Is there a gap in a chain that penalizes one entangled pair state?

Each site of an infinite chain has the states |0⟩, |1⟩, |2⟩, |3⟩, and H = Σhᵢ, where hᵢ acts on 2 consecutive sites as P₁, the projector on
P₁: 3|03⟩ − 2|12⟩ + 2|20⟩ − 2|31⟩
Bound Δ, the infimum of the positive spectrum over all finite defects and domain walls between zero-energy states.

All bounds are rounded outwards (lower ones down, upper ones up). The percentage after “at least” comes from the printed bounds, and is rounded down.

The moves conserve the count N(2) + N(3). Up to period 3, the repeating patterns on which no term acts are 0, 1, 2, 3, 01, 23, 001, 011, 013, 021, 023, 132, 223 and 233.

Upper bounds. H maps a finite defect in such patterns only to other shapes and positions of it, and any positive level among these is at least Δ (z is the Bloch phase per step, tried at ±1). A search of hundreds of defects for low levels gave these examples:
- …111 2 000…, …111 03 000… and …111 31 000… form a closed class, which travels in steps of 1. On it 21H = [[8−4z−4z⁻¹,−6+6z⁻¹,4−4z⁻¹], [−6+6z,9,−6], [4−4z,−6,4]]. At z = 1 there are 2 zero modes, and the next level is 13/21.
- …000 3 111…, …000 12 111… and …000 20 111… form a closed class, which travels in steps of 1. On it 21H = [[13−6z−6z⁻¹,−6+4z⁻¹,6−4z⁻¹], [−6+4z,4,−4], [6−4z,−4,4]]. At z = 1 there are 2 zero modes, and the next level is 3/7.

On 3 sites, h₁+h₂ splits the strings on which it acts into connected classes:
003 012 020 031 121 201 311 (and 1 more with this spectrum): [[9,−6,6,−6,0,0,0], [−6,4,−4,4,0,0,0], [6,−4,4,−4,0,0,0], [−6,4,−4,13,−6,6,−6], [0,0,0,−6,4,−4,4], [0,0,0,6,−4,4,−4], [0,0,0,−6,4,−4,4]]/21, eigenvalues 0 (×5), 5/7, 9/7
030 103 112 120 131 200 310 (and 1 more with this spectrum): [[9,0,0,−6,0,6,−6], [0,9,−6,6,−6,0,0], [0,−6,4,−4,4,0,0], [−6,6,−4,8,−4,−4,4], [0,−6,4,−4,4,0,0], [6,0,0,−4,0,4,−4], [−6,0,0,4,0,−4,4]]/21, eigenvalues 0 (×5), 17/21, 25/21

Lower bounds. Let εₘ be the least nonzero level of m consecutive terms with open ends. Terms more than 1 apart commute, so their products are ≥ 0, and ‖h‖ ≤ 1. Squaring the block and adding its translates, as Knabe did, then gives Δ ≥ (mεₘ − 1)/(m − 1). A semidefinite program also finds a γ for which H² − γH splits into positive m-term pieces and positive distant products, so Δ ≥ γ.
m | largest matrix | εₘ ≥ | in the class of | Knabe | unknowns in the program | γ | seconds
2 | 7 | 5/7 | 003 | 3/7 | 1 | 3/7 | 0.01
3 | 28 | 0.5959 | 0003 | 0.393 | – | not run | <0.01
4 | 58 | 0.5377 | 00003 | 0.3836 | – | not run | 0.04
5 | 232 | 0.5051 | 000003 | 0.381 | – | not run | 0.2

A short certificate, checked exactly, is M = {h₁,h₂} + (2/7)h₁ + (2/7)h₂ ≥ 0, with h² = h. The anticommutators have total weight 1 at distance 1, as in H², and farther terms commute and have products ≥ 0. So the translates of M add up to at most H² − (3/7)H, and Δ ≥ 3/7. On each class of connected states on which a term acts, M is
003 012 020 031 121 201 311 (and 1 more with this spectrum): eigenvalues 0 (×6), 36/49
030 103 112 120 131 200 310 (and 1 more with this spectrum): eigenvalues 0 (×5), 34/441, 250/441

The certificate meets the last defect's level, so Δ = 3/7 exactly. The level ε₅ exceeds Δ by at least 17%.